Temple and Schur bounds for Mn₄ as a square

All 4 sites are Mn³⁺ (s = 2). H = Σ J Sᵢ·Sⱼ over 4 bonds (model values, cm⁻¹):
J = 7 on 2–3
J = 6 on 1–2, 1–4, 3–4
Bound E(S), the lowest energy of total spin S, and find the ground state's spin.

Bounds are rounded outwards (lower ones down, upper ones up), and the squared elements w and the terms of Schur's sum are rounded up. Errors and differences come from the printed numbers.

With S(…) summing spins, H is H₀ = 6 S(1,3)·S(2,4) plus V = S₂·S₃. If S(1,3) and S(2,4) have spins a and b, H₀ has Kambe's levels ε = −3 a(a+1) − 3 b(b+1) + 3 S(S+1). Also S₂·S₃ ≥ −2×(2 + 1) = −6.

By Weyl, a sector's nth level is at least its nth ε − 6; ρ is this bound for n = 2. Its first Kambe state has ⟨H⟩ = η ≥ E, where each bond of V adds J × projection factors × the dot product of the groups it joins. V's squared elements w to other states follow from 6j symbols, and only nonzero ones are listed. Temple gives E ≥ η − Σw/(ρ − η) if η < ρ. The Schur complement gives E ≥ L if L < ρ and Σ w/(ε − 6 − L) ≤ η − L.

S = 0, 5 multiplets: (a, b) = (4, 4) at ε = −120, (3, 3) at −72, (2, 2) at −36, (1, 1) at −12, …
  η = −120 + 1×(1/2)×(1/2)×(−20) = −125, and ρ = −78.
  To (3, 3) at −72: w < 1.286
  Temple: E ≥ −125 − 1.286/47 ≥ −125.0274.
  Schur: L = −125.0274 works, as 1.286/47.0274 ≤ 0.02735 ≤ 0.0274.

S = 1, 12 multiplets: (a, b) = (4, 4) at ε = −114, (3, 4) at −90, (4, 3) at −90, (3, 3) at −66, …
  η = −114 + 1×(1/2)×(1/2)×(−19) = −118.75, and ρ = −96.
  To (3, 4) at −90: w = 5/16 = 0.3125
  To (4, 3) at −90: w = 5/16 = 0.3125
  To (3, 3) at −66: w < 1.206
  Temple: E ≥ −118.75 − 1.831/22.75 ≥ −118.8305.
  Schur: L = −118.8032 works, as 0.3125/22.8032 + 0.3125/22.8032 + 1.206/46.8032 ≤ 0.01371 + 0.01371 + 0.02577 = 0.05319 ≤ 0.0532.

Diagonalization certifies −125.025726 ≤ E(0) ≤ −125.025725. Errors from that upper end, relative to η − E ≈ −125 + 125.025725 = 0.025725, with Schur and Ritz keeping the lowest Kambe states exactly:
  Weyl: ≥ −126 (3787%)
  Temple: ≥ −125.0274 (6.5%)
  1 state: ≥ −125.0274 (6.5%), ≤ −125 (100%)
  2 states: ≥ −125.025727 (<0.01%), ≤ −125.025701 (0.093%)

For other spins Weyl gives E(2) ≥ −108 from (4, 4), E(3) ≥ −90 from (4, 4), E(4) ≥ −66 from (4, 4), and no less for the rest. So S = 0 is lowest, by between −118.8032 + 125.025725 = 6.222525 and −118.75 + 125.025726 = 6.275726 cm⁻¹.